The one-dimensional soft-Coulomb model of [Li–He–H]²⁺

Four electrons on a continuous line repel by w(r) = 1/√(r² + 1), in atomic units. Fixed nuclei of charges 3, 2 and 1 at x = −2.25, 0.75 and 2.25 attract each with v(x) = −3/√((x + 2.25)² + 1) − 2/√((x − 0.75)² + 1) − 1/√((x − 2.25)² + 1). E is the lowest singlet. Nuclear repulsion is not included.

Bounds, including those on v and orbital energies, are rounded outwards (lower ones down, upper ones up). Gaps come from the printed numbers.

Cutting the line at ±9 with Neumann conditions can only lower E, and v ≥ −0.733 outside. With one, two, three or four electrons out there, their repulsion dropped and the rest bounded as below, the energy is at least −8.119 − 0.733 = −8.852, −6.028 − 2 × 0.733 = −7.494, −3.300 − 3 × 0.733 = −5.499 or −4 × 0.733 = −2.932. So a lower bound for |x| < 9 holds on the whole line, up to −8.852.

At the nuclei, v(−2.25) = −3 − 2/√10 − 1/√21.25 = −3.849, v(0.75) = −3/√10 − 2 − 1/√3.25 = −3.503 and v(2.25) = −3/√21.25 − 2/√3.25 − 1 = −2.760. Inside the cuts, orbitals 1 to 5 have energies of at least −3.300, −3.000, −2.376, −1.921, −1.486. Dropping w gives E ≥ −2 × 3.300 − 2 × 3.000 = −12.600.

A preliminary trial state gives E ≤ −9.7. Bazley's inequality w ≥ P[P(w + c)⁻¹P]⁻¹P − c holds for any projection P and shift c > 0. If P keeps the orbital products with energy under the cutoff −9.7 + 6c, all others stay at or above −9.7, and a finite matrix gives the bound. Projected singly, the pairs in the orbitals (1,1,2,2), even or odd under exchange, would trade means for harmonic means:
pair | number | ⟨w⟩ | 1/⟨1/(w + 0.1)⟩ − 0.1
(1,1) even | 1 | 0.683 | 0.599
(1,2) odd | 3 | 0.502 − 0.125 ≈ 0.377 | 0.345
(1,2) even | 1 | 0.502 + 0.125 ≈ 0.627 | 0.524
(2,2) even | 1 | 0.614 | 0.493
First order is about −12.600 + 0.683 + 3 × 0.377 + 0.627 + 0.614 ≈ −9.545. The cutoff −9.1 keeps 77 singlets and gives −9.714. The best trial state's main configurations in the first eight orbitals have these uncertified weights.
orbitals | energy | in that matrix's lowest state | in the best trial state
(1,1,2,2) | −2 × 3.300 − 2 × 3.000 = −12.600 | 0.8500 | 0.8474
(1,2,2,3) | −3.300 − 2 × 3.000 − 2.376 = −11.676 | 0.0542 | 0.0534
(1,1,2,4) | −2 × 3.300 − 3.000 − 1.921 = −11.521 | 0.0468 | 0.0480
(1,1,2,3) | −2 × 3.300 − 3.000 − 2.376 = −11.976 | 0.0382 | 0.0385
(1,2,2,5) | −3.300 − 2 × 3.000 − 1.486 = −10.786 | 0.0025 | 0.0028
(1,2,2,4) | −3.300 − 2 × 3.000 − 1.921 = −11.221 | 0.0022 | 0.0023
(1,1,3,3) | −2 × 3.300 − 2 × 2.376 = −11.352 | 0.0016 | 0.0018
all others | – | 0.0045 | 0.0058

Rayleigh–Ritz with walls at ±9 gives upper bounds, and gaps are relative to w's effect, 2.90.
c | cutoff | Neumann states | lower | upper | gap | time
0.1 | −9.1 | 77 | −9.714 | −9.700 | 0.48% | 80 ms
0.3 | −7.9 | 224 | −9.7067 | −9.7022 | 0.16% | 0.14 s
0.7 | −5.5 | 1073 | −9.70367 | −9.70279 | 0.030% | 0.84 s
So −9.70367 ≤ E ≤ −9.70279. Removing electrons in turn (the least spin is lowest, by Lieb–Mattis) leaves [Li–He–H]³⁺ in [−8.11844, −8.11802], costing 1.58435 to 1.58565, then [Li–He–H]⁴⁺ in [−6.02731, −6.02729], costing 2.09071 to 2.09115, then [Li–He–H]⁵⁺ in [−3.29952, −3.29950], costing 2.72777 to 2.72781.

Moving the three nuclei gives:
spacings | nuclear repulsion | that plus E
2, 0.5 | 2w(0.5) + 6w(2) + 3w(2.5) = 5.5863 | [−5.4240, −5.4227]
2.5, 1 | 2w(1) + 6w(2.5) + 3w(3.5) = 4.4667 | [−5.8497, −5.8476]
3, 1.5 | 2w(1.5) + 6w(3) + 3w(4.5) = 3.657558 | [−6.04612, −6.04523]
3.5, 2 | 2w(2) + 6w(3.5) + 3w(5.5) = 3.0794 | [−6.1165, −6.1121]
4.5, 3 | 2w(3) + 6w(4.5) + 3w(7.5) = 2.3305 | [−6.1180, −6.1134]